Handy–Bessis bounds for a planar rotor in the potential −15 cos φ + 10 cos 2φ − 6 cos 4φ

A planar rotor has H = n² + V in units of its rotational constant, with V = −15 cos φ + 10 cos 2φ − 6 cos 4φ and n = −i d/dφ on functions of period 2π. Bound the lowest level, E₀.

Bounds, including derived ones, are rounded outwards (lower ones down, upper ones up). Widths come from the printed numbers, and keep two significant digits.

The lowest state has no node, so cₜ = ∫ψ cos tφ dφ are the moments of a positive measure. For a test function h, (H − E)h = R with
  R = −h″ + (−15 cos φ + 10 cos 2φ − 6 cos 4φ − E)h.
At E = E₀, ∫Rψ dφ = 0. Taking h = cos tφ gives
  −3cₜ₊₄ + 5cₜ₊₂ − 7.5cₜ₊₁ + [t² − E]cₜ − 7.5cₜ₋₁ + 5cₜ₋₂ − 3cₜ₋₄ = 0
With c₀ = 1, in terms of E, c₁, c₂ and c₃,
  c₄ = (−E − 15c₁ + 10c₂)/6
  c₅ = (−15 + 12c₁ − 2Ec₁ − 15c₂ + 4c₃)/6
  c₆ = (30 − 5E − 120c₁ + 56c₂ − 6Ec₂ − 45c₃)/18
  c₇ = (−150 + 15E + 369c₁ − 20Ec₁ − 390c₂ + 148c₃ − 12Ec₃)/36
  c₈ = (867 − 146E + 6E² − 3180c₁ + 180Ec₁ + 2375c₂ − 120Ec₂ − 900c₃)/108

Their Toeplitz matrix must be positive. Where that fails, some h has R > 0, which the integral above forbids at E₀. At E = −11,
  h = 9 − 3 cos 2φ − 2 cos 3φ + 2 cos 4φ + 1.5 cos 5φ − cos 6φ
  h″ = 12 cos 2φ + 18 cos 3φ − 32 cos 4φ − 37.5 cos 5φ + 36 cos 6φ
  R = 78 − 121 cos φ + 82 cos 2φ − 25 cos 3φ − 16.25 cos 4φ + 36.5 cos 5φ − 39.25 cos 6φ + 21 cos 7φ − 11 cos 8φ − 4.5 cos 9φ + 3 cos 10φ
R is positive, with minimum 0.45 at φ ≈ ±0.839. As h > 0 too, the local energy E + R/h exceeds E, and E₀ > −11 (Barta).
At E = −10.3,
  h = 29 + 4 cos φ − 14 cos 2φ − 13 cos 3φ + 13 cos 4φ + cos 5φ − 2 cos 7φ + cos 8φ
  h″ = −4 cos φ + 56 cos 2φ + 117 cos 3φ − 208 cos 4φ − 25 cos 5φ + 98 cos 7φ − 64 cos 8φ
  R = 159.7 − 293.8 cos φ + 264.3 cos 2φ − 224.4 cos 3φ + 184.9 cos 4φ − 149.2 cos 5φ + 119.5 cos 6φ − 82.1 cos 7φ + 50.3 cos 8φ − 20.5 cos 9φ + 5 cos 10φ + 6 cos 11φ − 3 cos 12φ
R is positive, with minimum 0.38 at φ ≈ ±0.369. Also h > 0, so E₀ > −10.3.
At E = −9,
  h = −1.6 − 8 cos φ + 9 cos 2φ − cos 3φ − 2 cos 5φ + cos 6φ
  h″ = 8 cos φ − 36 cos 2φ + 9 cos 3φ + 50 cos 5φ − 36 cos 6φ
  R = 90.6 − 159.5 cos φ + 138.5 cos 2φ − 111.5 cos 3φ + 82.1 cos 4φ − 56.5 cos 5φ + 33 cos 6φ − 14.5 cos 7φ + 5 cos 8φ + 6 cos 9φ − 3 cos 10φ
R is positive, with minimum 1.2 at φ ≈ ±1.12. Here h changes sign at φ ≈ ±2.18. Kept only where h < 0, so that hR < 0, the test function is a trial state of energy below E, so E₀ < −9.
At E = −9.8,
  h = −21 − 19 cos φ + 27 cos 2φ + 8 cos 3φ − 10 cos 4φ − 3 cos 5φ + cos 6φ + 2 cos 7φ − cos 8φ
  h″ = 19 cos φ − 108 cos 2φ − 72 cos 3φ + 160 cos 4φ + 75 cos 5φ − 36 cos 6φ − 98 cos 7φ + 64 cos 8φ
  R = 101.7 − 162.7 cos φ + 111.1 cos 2φ − 36.1 cos 3φ − 26.5 cos 4φ + 70.1 cos 5φ − 82.7 cos 6φ + 78.6 cos 7φ − 53.8 cos 8φ + 26.5 cos 9φ − 8 cos 10φ − 6 cos 11φ + 3 cos 12φ
R is positive, with minimum 1.1 at φ ≈ ±1.66. Here h changes sign at φ ≈ ±2.28, so E₀ < −9.8.
The table has the best bounds found as more moments are used, each with an exactly checked h. Diagonalization guides the search for E. The interval's width is relative to the first excitation energy, E₁ − E₀ ≈ 0.140.

moments up to | largest parity block | E₀ | width | seconds
harmonic 4 | 3 | [−16.857, 21.310] | 270 | 0.04
harmonic 6 | 4 | [−15.273, −3.486] | 84 | 0.03
harmonic 8 | 5 | [−11.808, −5.776] | 43 | 0.04
harmonic 10 | 6 | [−10.824, −9.302] | 11 | 0.05
harmonic 12 | 7 | [−10.230, −9.891] | 2.4 | 0.06
harmonic 14 | 8 | [−10.112, −10.043] | 0.49 | 0.07
harmonic 16 | 9 | [−10.082, −10.070] | 0.086 | 0.08
harmonic 20 | 11 | [−10.07629, −10.07605] | 0.0017 | 0.1
harmonic 24 | 13 | [−10.0761754, −10.0761724] | 2.1×10⁻⁵ | 0.2
harmonic 28 | 15 | [−10.076173885, −10.076173861] | 1.7×10⁻⁷ | 0.3

E₀ is concave in the coefficient of cos 2φ in V, with slope ⟨cos 2φ⟩. The same method gives E₀ ≥ −10.00953285 at 9.9 and E₀ ≥ −10.14385008 at 10.1. The chords to E₀ ≤ −10.076173861 at 10 put ⟨cos 2φ⟩ in [−0.677, −0.666], and diagonalization gives −0.672.

Let E* be the lowest level for V = −15 cos φ + 5 cos 2φ − 6 cos 4φ. With test functions h,
  R = −h″ + (−15 cos φ + 5 cos 2φ − 6 cos 4φ − E)h
  −3cₜ₊₄ + 2.5cₜ₊₂ − 7.5cₜ₊₁ + [t² − E]cₜ − 7.5cₜ₋₁ + 2.5cₜ₋₂ − 3cₜ₋₄ = 0
  c₄ = (−E − 15c₁ + 5c₂)/6
  c₅ = (−15 + 7c₁ − 2Ec₁ − 15c₂ − c₃)/6
  c₆ = (30 − 5E − 165c₁ + 37c₂ − 12Ec₂ − 90c₃)/36
At E = −11.4,
  h = 17 + 10 cos 2φ − 3 cos 3φ + 6 cos 4φ + cos 6φ
  h″ = −40 cos 2φ + 27 cos 3φ − 96 cos 4φ − 36 cos 6φ
  R = 200.8 − 328.5 cos φ + 243.5 cos 2φ − 181.2 cos 3φ + 112.4 cos 4φ − 60 cos 5φ + 32.4 cos 6φ + 1.5 cos 7φ − 15.5 cos 8φ − 3 cos 10φ
R is positive, with minimum 0.82 at φ ≈ ±0.639. Also h > 0, so E* > −11.4.
At E = −9.6,
  h = 2.4 − 11 cos φ − 3 cos 2φ − 4 cos 3φ − cos 6φ
  h″ = 11 cos φ + 12 cos 2φ + 36 cos 3φ + 36 cos 6φ
  R = 98.04 − 155.6 cos φ + 95.7 cos 2φ − 46.4 cos 3φ + 5.6 cos 4φ + 30.5 cos 5φ − 36.6 cos 6φ + 19.5 cos 7φ − 2.5 cos 8φ + 3 cos 10φ
R is positive, with minimum 0.50 at φ ≈ ±0.354. Here h changes sign at φ ≈ ±0.952, so E* < −9.6.
Moments up to harmonic 28 put E* in [−10.589469683, −10.589469676], and E* − E₀ in [−0.513295822, −0.513295791].